O(3) quantum rotors on the pyrochlore lattice

Each site of the infinite pyrochlore lattice (corner-sharing tetrahedra) has a unit vector n with 3 components, whose squared angular momentum L² has levels l(l + 1). A site has 6 neighbours.
H = ½ Σ L_i² − (1/8) Σ_⟨ij⟩ n_i·n_j.
Bound the ground-state energy per site, e.

Bounds are rounded outwards (lower ones down, upper ones up). Gaps come from the printed bounds.

Write the coupling as −(3/8)n·γn, where the matrix γ has 1/6 on bonds. Then −1 ≤ γ ≤ 1, and dropping L² gives e ≥ −3/8. Next give each bond the share |γ_ij| of its ends' kinetic energy. Its ground state is rotation invariant, and there it is |γ_ij| times the pendulum L² − ¾ cos θ, with cos θ = n_i·n_j, which is tridiagonal on the zonal harmonics C_l, since cos θ C_l = ((l + 1)C_(l+1) + l C_(l−1))/(2l + 1). Its off-diagonal entries are negative, so putting any positive numbers in place of the C_l bounds it by the least ratio of a row's value to its C_l. Successive ratios C_l/C_(l−1) = 0.121, 0.0494, 0.0276, 1, 1, … give at least −0.09084. The shares add up to ½ per site, so e ≥ −0.0455.

Completing a square gives L_i² ≥ div F_i − F_i² for any tangent field F_i. For a matrix B = b(γ), let F_i be the part of (Bn)_i tangent to the sphere, and s = n_i·(Bn)_i. Then L_i² ≥ 2(B_ii − s) + s² − (Bn)_i², and s² − 2s ≥ −1. What is left of H is a quadratic form in unit vectors, which its extreme eigenvalue bounds, so
e ≥ tr b − 1/2 − ½ max(b² + ¾γ),
with the trace taken per site and the maximum over −1 ≤ γ ≤ 1. Closed walks give tr γ² = 6/6² = 1/6, tr γ³ = 12/6³ = 1/18, tr γ⁴ = 78/6⁴, tr γ⁵ = 300/6⁵ and tr γ⁶ = 1512/6⁶, while tr γ = 0.
b = 1.103 − 0.34γ has tr b = 1.103 and b² + ¾γ = 1.216609 − 0.00004γ + 0.1156γ² ≤ 1.3323, so e ≥ −0.0632.
b = 1.06 − 0.364γ − 0.083γ² has tr b ≈ 1.04617 and b² + ¾γ = 1.1236 − 0.02168γ − 0.043464γ² + 0.060424γ³ + 0.006889γ⁴ ≤ 1.1258, so e ≥ −0.0168.
b = 1.053 − 0.357γ − 0.072γ² − 0.025γ³ has tr b ≈ 1.03961 and b² + ¾γ = 1.108809 − 0.001842γ − 0.024183γ² − 0.001242γ³ + 0.023034γ⁴ + 0.0036γ⁵ + 0.000625γ⁶ ≤ 1.1089, so e ≥ −0.0149.
The spherical model's b = √(1.088 − ¾γ) has tr b ≥ 1.03070 by Gauss quadrature, so e ≥ −0.0133.

From above, independent rotors with |ψ|² = exp(κ cos θ) have ⟨cos θ⟩ = m(κ) = coth κ − 1/κ and energy ¼κm − (3/8)m². No κ that was tried goes below 0. Let h = ¾γn. The Jastrow state |ψ|² = exp(½β Σ n·h) has, by parts, the energy (¼β − ½)⟨n·h⟩. Take β = 0.97. Given the neighbours, n·h has the mean |h|m(β|h|). As m(x)/x falls, |h| ≤ 3/4, and ⟨h²⟩ ≥ 3/32 by Griffiths' inequality, ⟨n·h⟩ ≥ (1/8)m(0.7275) ≥ 0.02929, and e ≤ −0.0075.

The table collects the lower bounds, by the degree of b. Gaps to −0.0075 are relative to the best trial state's |e|, 0.0075.
method | e ≥ | gap | seconds
single bonds | −0.0455 | 507% | –
degree 1 | −0.0632 | 743% | 0.004
degree 2 | −0.0168 | 124% | 0.007
degree 3 | −0.0149 | 99% | 0.007
degree 5 | −0.0134 | 79% | 0.01
degree 8 | −0.0134 | 79% | 0.03
square root | −0.0133 | 77% | 0.09
So −0.0133 ≤ e ≤ −0.0075. Second-order perturbation theory gives −(3 × 1/64)/6 ≈ −0.0078, which isn't excluded. Spin waves give −3/8 + 0.840 ≈ 0.47, above a trial state.

With the coupling scaled, and the better lower bound's gap relative to the size of the upper bound:
factor | e ≥ (bonds) | e ≥ (square root) | e ≤ | state | gap
1/8 | −0.000739 | −0.000187 | −0.000121 | Jastrow | 55%
1/4 | −0.002925 | −0.000757 | −0.000487 | Jastrow | 55%
1/2 | −0.01163 | −0.00313 | −0.00193 | Jastrow | 62%
2 | −0.1681 | −0.0621 | −0.0277 | Jastrow | 124%
4 | −0.548 | −0.320 | −0.181 | product | 77%
16 | −3.813 | −3.140 | −2.921 | product | 7.5%